A ground-state mean from energy bounds: the transverse-field Ising model on an infinite stub chain

Each site has a spin ½ with Pauli matrices X, Y, Z, and a string is a product of these. H is the sum of h over all shifts of the site numbers by multiples of 3. Its ground-state energy is e₀ for each copy of h. Enclose ⟨O⟩ in any ground state that those shifts leave unchanged, for
  (a) h = −4Z₁Z₂ − 3Z₁Z₃ − 3Z₃Z₄ − 2X₁ − 5X₂ − 3X₃
    O = X₁ + X₂ + X₃
  (b) h = −Z₁Z₂ − Z₁Z₃ − Z₃Z₄ − 4X₁ − 5X₂ − X₃
    O = Z₁Z₂
  (c) h = Z₁Z₂ + 4Z₁Z₃ + Z₃Z₄ − X₁ − 5X₂ − X₃
    O = X₁ + X₂ + X₃

Bounds are rounded outwards (lower ones down, upper ones up). Percentages come from the rounded numbers as printed.

(a) For an upper bound, take these blocks side by side (unnormalized, with Z = 1 on ↑), repeated every three sites:
  7|↑⟩ + |↓⟩ on site 1, with ⟨X₁⟩ = 7/25, ⟨Z₁⟩ = 24/25
  2|↑⟩ + |↓⟩ on site 2, with ⟨X₂⟩ = 4/5, ⟨Z₂⟩ = 3/5
  4|↑⟩ + |↓⟩ on site 3, with ⟨X₃⟩ = 8/17, ⟨Z₃⟩ = 15/17
A term's mean is the product of its parts' means in the blocks. This gives ⟨h⟩ = −4·(24/25)·(3/5) − 3·(24/25)·(15/17) − 3·(15/17)·(24/25) − 2·(7/25) − 5·(4/5) − 3·(8/17) ≤ −13.3581.

From here on, consider only states that H's shifts leave unchanged, so that a string and its shifts have the same mean. If K = h + λO has ⟨K⟩ ≥ L in every such state, then in a ground state λ⟨O⟩ is at least L minus the trial energy.

For λ = 3/2, K = −4Z₁Z₂ − 3Z₁Z₃ − 3Z₃Z₄ − (1/2)X₁ − (7/2)X₂ − (3/2)X₃. On any set of mutually anticommuting strings P, Σ⟨P⟩² ≤ 1, because the operator Σ⟨P⟩P has the mean Σ⟨P⟩² and squares to that same number. These inequalities can be added with weights. The weighted sets
  7 × {Z₁Z₂, X₂}
  2 × {Z₁Z₃, X₁}
  2 × {Z₁Z₃, X₃}
  4 × {Z₃Z₄, X₃}
add up to 7⟨Z₁Z₂⟩² + 4⟨Z₁Z₃⟩² + 4⟨Z₃Z₄⟩² + 2⟨X₁⟩² + 7⟨X₂⟩² + 6⟨X₃⟩² ≤ 15. By Cauchy–Schwarz, with each squared coupling divided by its coefficient in that sum,
  ⟨K⟩² ≤ 15·(16/7 + 9/4 + 9/4 + (1/4)/2 + (49/4)/7 + (9/4)/6) = 3795/28,
so ⟨O⟩ ≥ (−√(3795/28) + 13.3581)/(3/2) ≥ 1.144.

For λ = −4, K = −4Z₁Z₂ − 3Z₁Z₃ − 3Z₃Z₄ − 6X₁ − 9X₂ − 7X₃. The weighted sets
  4 × {Z₁Z₂, X₂}
  3 × {Z₁Z₃, X₁}
  3 × {Z₃Z₄, X₃}
add up to 4⟨Z₁Z₂⟩² + 3⟨Z₁Z₃⟩² + 3⟨Z₃Z₄⟩² + 3⟨X₁⟩² + 4⟨X₂⟩² + 3⟨X₃⟩² ≤ 10. By Cauchy–Schwarz,
  ⟨K⟩² ≤ 10·(16/4 + 9/3 + 9/3 + 36/3 + 81/4 + 49/3) = 3515/6,
so ⟨O⟩ ≤ (√(3515/6) − 13.3581)/4 ≤ 2.712.

Hence 1.144 ≤ ⟨O⟩ ≤ 2.712, which is 26% of [−3, 3]. Numerically (uncertified, on a ring of 12 sites) ⟨O⟩ ≈ 1.631.

(b) For an upper bound, start from the state with X₁ = X₂ = X₃ = 1, repeated every three sites. With c = cos θ and s = sin θ, U = exp(iθG/2) has U†PU = cP + i·sPG if P anticommutes with G. Apply U, with all its repeats, in turn for
  G = Z₃Y₄, c₁ = 40/41, s₁ = 9/41
  G = Z₁Y₃, c₂ = 40/41, s₂ = 9/41
Only products of the fixed strings have nonzero means in the starting state, so ⟨Z₁Z₂⟩ = 0, ⟨Z₁Z₃⟩ = c₁s₂ = 360/1681, ⟨Z₃Z₄⟩ = s₁c₂ = 360/1681, ⟨X₁⟩ = ⟨X₃⟩ = c₁c₂ = 1600/1681, ⟨X₂⟩ = 1. This gives ⟨h⟩ = −360/1681 − 360/1681 − 4·(1600/1681) − 5 − 1600/1681 ≤ −10.1873.

For λ = 3/2, K = (1/2)Z₁Z₂ − Z₁Z₃ − Z₃Z₄ − 4X₁ − 5X₂ − X₃. The weighted sets
  9 × {Z₁Z₂, X₂}
  5 × {Z₁Z₃, X₁}
  2 × {Z₃Z₄, X₃}
  3 × {Z₃Z₄, X₄}
add up to 9⟨Z₁Z₂⟩² + 5⟨Z₁Z₃⟩² + 5⟨Z₃Z₄⟩² + 8⟨X₁⟩² + 9⟨X₂⟩² + 2⟨X₃⟩² ≤ 19. By Cauchy–Schwarz,
  ⟨K⟩² ≤ 19·((1/4)/9 + 1/5 + 1/5 + 16/8 + 25/9 + 1/2) = 19513/180,
so ⟨O⟩ ≥ (−√(19513/180) + 10.1873)/(3/2) ≥ −0.150.

For λ = −3, K = −4Z₁Z₂ − Z₁Z₃ − Z₃Z₄ − 4X₁ − 5X₂ − X₃. The weighted sets
  3 × {Z₁Z₂, X₁}
  9 × {Z₁Z₂, X₂}
  3 × {Z₁Z₃, X₁}
  2 × {Z₃Z₄, X₃}
  1 × {Z₃Z₄, X₄}
add up to 12⟨Z₁Z₂⟩² + 3⟨Z₁Z₃⟩² + 3⟨Z₃Z₄⟩² + 7⟨X₁⟩² + 9⟨X₂⟩² + 2⟨X₃⟩² ≤ 18. By Cauchy–Schwarz,
  ⟨K⟩² ≤ 18·(16/12 + 1/3 + 1/3 + 16/7 + 25/9 + 1/2) = 953/7,
so ⟨O⟩ ≤ (√(953/7) − 10.1873)/3 ≤ 0.494.

Hence −0.150 ≤ ⟨O⟩ ≤ 0.494, which is 32% of [−1, 1]. Numerically ⟨O⟩ ≈ 0.115.

(c) For an upper bound, start from the uniform mixture with X₂ = 1, Z₁Z₃ = Z₃Z₄ = −1, repeated every three sites. Apply U, with all its repeats, in turn for
  G = Z₁Y₃, c₁ = 40/41, s₁ = 9/41
  G = Z₃Y₄, c₂ = 40/41, s₂ = 9/41
  G = Z₁Y₂, c₃ = 40/41, s₃ = −9/41
Then ⟨Z₁Z₂⟩ = s₃ = −9/41, ⟨Z₁Z₃⟩ = ⟨Z₃Z₄⟩ = −c₁c₂ = −1600/1681, ⟨X₁⟩ = c₁s₂c₃ = 14400/68921, ⟨X₂⟩ = c₃ = 40/41, ⟨X₃⟩ = s₁c₂ = 360/1681. This gives ⟨h⟩ = −9/41 + 4·(−1600/1681) − 1600/1681 − 14400/68921 − 5·(40/41) − 360/1681 ≤ −10.2797.

For λ = 1, K = Z₁Z₂ + 4Z₁Z₃ + Z₃Z₄ − 4X₂. The weighted sets
  4 × {Z₁Z₂, X₂}
  4 × {Z₁Z₃}
  1 × {Z₃Z₄}
add up to 4⟨Z₁Z₂⟩² + 4⟨Z₁Z₃⟩² + ⟨Z₃Z₄⟩² + 4⟨X₂⟩² ≤ 9. By Cauchy–Schwarz,
  ⟨K⟩² ≤ 9·(1/4 + 16/4 + 1 + 16/4) = 333/4,
so ⟨O⟩ ≥ (−√(333/4) + 10.2797) ≥ 1.155.

For λ = −1, K = Z₁Z₂ + 4Z₁Z₃ + Z₃Z₄ − 2X₁ − 6X₂ − 2X₃. The weighted sets
  9 × {Z₁Z₂, X₂}
  5 × {Z₁Z₃, X₁}
  3 × {Z₁Z₃, X₃}
  2 × {Z₃Z₄, X₃}
add up to 9⟨Z₁Z₂⟩² + 8⟨Z₁Z₃⟩² + 2⟨Z₃Z₄⟩² + 5⟨X₁⟩² + 9⟨X₂⟩² + 5⟨X₃⟩² ≤ 19. By Cauchy–Schwarz,
  ⟨K⟩² ≤ 19·(1/9 + 16/8 + 1/2 + 4/5 + 36/9 + 4/5) = 14041/90,
so ⟨O⟩ ≤ (√(14041/90) − 10.2797) ≤ 2.211.

Hence 1.155 ≤ ⟨O⟩ ≤ 2.211, which is 18% of [−3, 3]. Numerically ⟨O⟩ ≈ 1.404.